Temple and Lehmann bounds for a Coulomb, logarithmic and linear potential for charmonium in the s wave

In the continuum in three dimensions, H = −0.625∇² + V(r), in GeV and GeV⁻¹, for two quarks of mass 1.6, with V(r) = −0.25/r + 0.2 ln r + 0.1r. Bound the lowest level E with ℓ = 0, using N-term polynomials in r times r e^(−0.7r) or in r² times r e^(−0.15r²) as reduced radial functions. Errors are relative to the kinetic energy.

Bounds are rounded outwards (lower ones down, upper ones up), and Temple's parameter ρ is rounded down. Errors and the gap come from the printed numbers.

Temple's bound, E ≥ ⟨H⟩ − σ²/(ρ − ⟨H⟩) with σ² = ⟨H²⟩ − ⟨H⟩², follows from (H − E)(H − ρ) ≥ 0. It needs a ρ above ⟨H⟩ and no higher than the rest of this sector's spectrum. Interval arithmetic shows V ≥ 1.1044 − 0.0077064/sinh²(0.26r) − 1.281480525 sech²(0.26r). That Pöschl–Teller potential, a constant plus 0.625[α²s(s − 1)/sinh²(αr) − α²b(b + 1) sech²(αr)] with α = 0.26, s = 0.76 and b = 5.03, adds 0.625[−α²(b − s − 2n)²] to that constant for n nodes. It therefore has its second level at 1.1044 + 0.625[−(0.26·2.27)²] ≈ 0.8867, so take ρ = 0.88. For reference, node counting gives 0.44403814 < E < 0.44403815, with a kinetic energy near 0.285. The tables give the N-term Ritz upper bound, that state's variance and Temple bound, and Lehmann's lower bound. Brackets give errors from the middle of the node count's interval.

For u = r e^(−0.7r), Hu/u = 0.625/r − 0.30625 + 0.1r + 0.2 ln r. ⟨1/r⟩ = 0.7, ⟨r⟩ = 15/7 ≈ 2.14286 and ⟨ln r⟩ ≈ 0.586312, so ⟨H⟩ ≈ 0.462798. The square is 0.390625/r² − 0.3828125/r + 0.2187890625 − 0.06125r + 0.01r² + 0.04 ln²(r) + 0.25 ln(r)/r − 0.1225 ln r + 0.04r ln r, so ⟨H²⟩ ≈ 0.38281 − 0.26797 + 0.21879 − 0.13125 + 0.06122 + 0.02955 + 0.01510 − 0.07182 + 0.07883 ≈ 0.3153 and σ² ≈ 0.1011. Temple subtracts 0.1011/0.4172 ≈ 0.2423.
With u normalized and ru added, the matrices of 1, H and H² are S ≈ [[1, 2.14286], [2.14286, 6.12245]], H ≈ [[0.462798, 0.975129], [0.975129, 3.70809]] and G ≈ [[0.315263, 0.25874], [0.25874, 3.02538]]. From the unrounded entries, Ritz's equation is λ² − 1.54345λ + 0.499946 ≈ 0. Lehmann's bound, the best Temple bound in the span, is the root below ρ of det(G − ρH − λ(H − ρS)), here λ² − 6.52486λ + 2.62737 ≈ 0.
N | Ritz | its σ² | its Temple bound | Lehmann
1 | 0.463 (6.7%) | 0.101 | 0.220 (79%) | 0.220 (79%)
2 | 0.463 (6.7%) | 0.0876 | 0.252 (67%) | 0.431 (4.6%)
3 | 0.4471 (1.1%) | 0.00820 | 0.428 (5.6%) | 0.4422 (0.64%)
4 | 0.44417 (0.046%) | 0.000842 | 0.4422 (0.64%) | 0.44359 (0.16%)
6 | 0.444076 (0.013%) | 0.000210 | 0.44359 (0.16%) | 0.44392 (0.041%)
8 | 0.4440393 (0.00041%) | 0.0000699 | 0.44387 (0.059%) | 0.444002 (0.013%)
At N = 8 (0.2 s), the Ritz state's innermost 1% of probability carries 94% of σ², and its outermost 1% carries under 1%. The node count's ρ = 0.937 would take Lehmann's bound to 0.444019 (0.0067%).

For u = r e^(−0.15r²), Hu/u = −0.25/r + 0.5625 + 0.1r − 0.05625r² + 0.2 ln r. ⟨1/r⟩ = √30/(5√π) ≈ 0.6180387, ⟨r⟩ = 2√30/(3√π) ≈ 2.060129, ⟨r²⟩ = 5 and ⟨ln r⟩ ≈ 0.6202314, so ⟨H⟩ ≈ 0.456800. The square is 0.0625/r² − 0.28125/r + 0.26640625 + 0.140625r − 0.05328125r² − 0.01125r³ + 0.0031640625r⁴ + 0.04 ln²(r) − 0.1 ln(r)/r + 0.225 ln r + 0.04r ln r − 0.0225r² ln r, so ⟨H²⟩ ≈ 0.0375000 − 0.1738234 + 0.2664063 + 0.2897057 − 0.2664063 − 0.1545097 + 0.1318359 + 0.0247355 − 0.0193680 + 0.1395521 + 0.0670266 − 0.1072760 ≈ 0.235379 and σ² ≈ 0.026713. Temple subtracts 0.026713/0.42320 ≈ 0.06312.
Adding r²u gives S ≈ [[1, 5], [5, 41.6667]], H ≈ [[0.4568, 2.2807], [2.2807, 28.5074]] and G ≈ [[0.235379, 1.13124], [1.13124, 24.0016]]. From the unrounded entries, Ritz's equation is λ² − 1.48402λ + 0.469235 ≈ 0. Lehmann's is λ² − 1.82344λ + 0.564521 ≈ 0.
N | Ritz | its σ² | its Temple bound | Lehmann
1 | 0.457 (4.5%) | 0.0267 | 0.393 (18%) | 0.393 (18%)
2 | 0.457 (4.5%) | 0.0267 | 0.393 (18%) | 0.395 (17%)
3 | 0.4477 (1.3%) | 0.0175 | 0.407 (13%) | 0.416 (9.8%)
4 | 0.4470 (1.0%) | 0.0164 | 0.409 (12%) | 0.416 (9.8%)
6 | 0.4455 (0.51%) | 0.0129 | 0.415 (10%) | 0.422 (7.7%)
8 | 0.44486 (0.29%) | 0.0109 | 0.419 (8.8%) | 0.425 (6.7%)
At N = 8 (1.2 s), the Ritz state's innermost 1% of probability carries 77% of σ², and its outermost 1% carries 2%.

With ρ = 0.88, the tables give at best 0.444002 ≤ E ≤ 0.4440393, a gap of 0.013%.